Squares of differential operators for a quartic dispersion

(a) On the line, with p = −i d/dx, let H = p⁴ + 6p² + 2x⁴ − (1/2)x². Enclose E₀, the infimum of ⟨H⟩.
(b) As in (a), with H = p⁴ + 6p² + 4x⁴ − (1/2)x².
(c) As in (a), with H = p⁴ + 6p² + 6x⁴ − (1/2)x².

Bounds are rounded outwards (lower ones down, upper ones up). Gaps and percentages come from the rounded numbers as printed.

(a) H is real, so take ψ real. Products are reduced by parts: ∫fψψ′ = −½∫f′ψ², ∫fψ′ψ″ = −½∫f′ψ′² and ∫fψψ″ = ∫(½f″ψ² − fψ′²).

The squares
  ‖ψ″ + (1/3)ψ‖² = ⟨p⁴ − (2/3)p² + 1/9⟩
  2‖x²ψ − (5/6)ψ‖² = ⟨2x⁴ − (10/3)x² + 25/18⟩
  (20/3)‖ψ′ + (13/20)xψ‖² = ⟨(20/3)p² + (169/60)x² − 13/3⟩
  (1/60)‖xψ‖² = ⟨(1/60)x²⟩
add up to ⟨H − 17/6⟩, so E₀ ≥ 17/6 > 2.833.

The state e^(−2x²/5) has ⟨p⁴⟩ = 12/25, ⟨p²⟩ = 2/5, ⟨x⁴⟩ = 75/64 and ⟨x²⟩ = 5/8, so E₀ ≤ 12/25 + 12/5 + 75/32 − 5/16 = 3929/800 < 4.912.

The state (1 + x²/3)e^(−2x²/3) has ⟨p⁴⟩ = 140/249, ⟨p²⟩ = 110/249, ⟨x⁴⟩ = 4833/5312 and ⟨x²⟩ = 381/664, so E₀ ≤ 140/249 + 220/83 + 4833/2656 − 381/1328 = 37813/7968 < 4.746.

So 2.833 ≤ E₀ ≤ 4.746, a gap of 40% of the height above the least value of H's Weyl symbol (4.74). Numerically (uncertified) E₀ ≈ 4.7114. On the same scale the lower bound misses it by 40%, and the upper bounds 4.912 and 4.746 by 4.2% and 0.73%.

(b) The squares
  ‖ψ″ + (1/2)ψ‖² = ⟨p⁴ − p² + 1/4⟩
  4‖x²ψ − (5/8)ψ‖² = ⟨4x⁴ − 5x² + 25/16⟩
  7‖ψ′ + (11/14)xψ‖² = ⟨7p² + (121/28)x² − 11/2⟩
  (5/28)‖xψ‖² = ⟨(5/28)x²⟩
add up to ⟨H − 59/16⟩, so E₀ ≥ 59/16 > 3.687.

Mixing xψ′ into the squares does better:
  ‖ψ″ + 2x²ψ + 2xψ′ + (2/3)ψ‖² = ⟨p⁴ − (10/3)p² + 4x⁴ − (28/3)x² + 28/9⟩
  (28/3)‖ψ′ + (27/28)xψ‖² = ⟨(28/3)p² + (243/28)x² − 9⟩
  (13/84)‖xψ‖² = ⟨(13/84)x²⟩
These add up to ⟨H − 53/9⟩, so E₀ ≥ 53/9 > 5.888.

The state e^(−x²/2) has ⟨p⁴⟩ = 3/4, ⟨p²⟩ = 1/2, ⟨x⁴⟩ = 3/4 and ⟨x²⟩ = 1/2, so E₀ ≤ 3/4 + 3 + 3 − 1/4 = 13/2 = 6.5.

The state (1 + x²/2)e^(−7x²/8) has ⟨p⁴⟩ = 637/704, ⟨p²⟩ = 49/88, ⟨x⁴⟩ = 4/7 and ⟨x²⟩ = 106/231, so E₀ ≤ 637/704 + 147/44 + 16/7 − 53/231 = 93169/14784 < 6.303.

So 5.888 ≤ E₀ ≤ 6.303, a gap of 6.6% of the height above the least value of H's Weyl symbol (6.26). Numerically (uncertified) E₀ ≈ 6.2407. On the same scale the lower bounds 3.687 and 5.888 miss it by 41% and 5.6%, and the upper bounds 6.500 and 6.303 by 4.1% and 1.0%.

(c) The squares
  ‖ψ″ + (2/3)ψ‖² = ⟨p⁴ − (4/3)p² + 4/9⟩
  6‖x²ψ − (1/2)ψ‖² = ⟨6x⁴ − 6x² + 3/2⟩
  (22/3)‖ψ′ + (19/22)xψ‖² = ⟨(22/3)p² + (361/66)x² − 19/3⟩
  (1/33)‖xψ‖² = ⟨(1/33)x²⟩
add up to ⟨H − 79/18⟩, so E₀ ≥ 79/18 > 4.38.

The state e^(−2x²/3) has ⟨p⁴⟩ = 4/3, ⟨p²⟩ = 2/3, ⟨x⁴⟩ = 27/64 and ⟨x²⟩ = 3/8, so E₀ ≤ 4/3 + 4 + 81/32 − 3/16 = 737/96 < 7.68.

The state (1 + x²/3)e^(−5x²/6) has ⟨p⁴⟩ = 1475/1476, ⟨p²⟩ = 145/246, ⟨x⁴⟩ = 423/820 and ⟨x²⟩ = 35/82, so E₀ ≤ 1475/1476 + 145/41 + 1269/410 − 35/164 = 27371/3690 < 7.42.

So 4.38 ≤ E₀ ≤ 7.42, a gap of 41% of the height above the least value of H's Weyl symbol (7.35). Numerically (uncertified) E₀ ≈ 7.338. On the same scale the lower bound misses it by 40%, and the upper bounds 7.68 and 7.42 by 4.7% and 1.1%.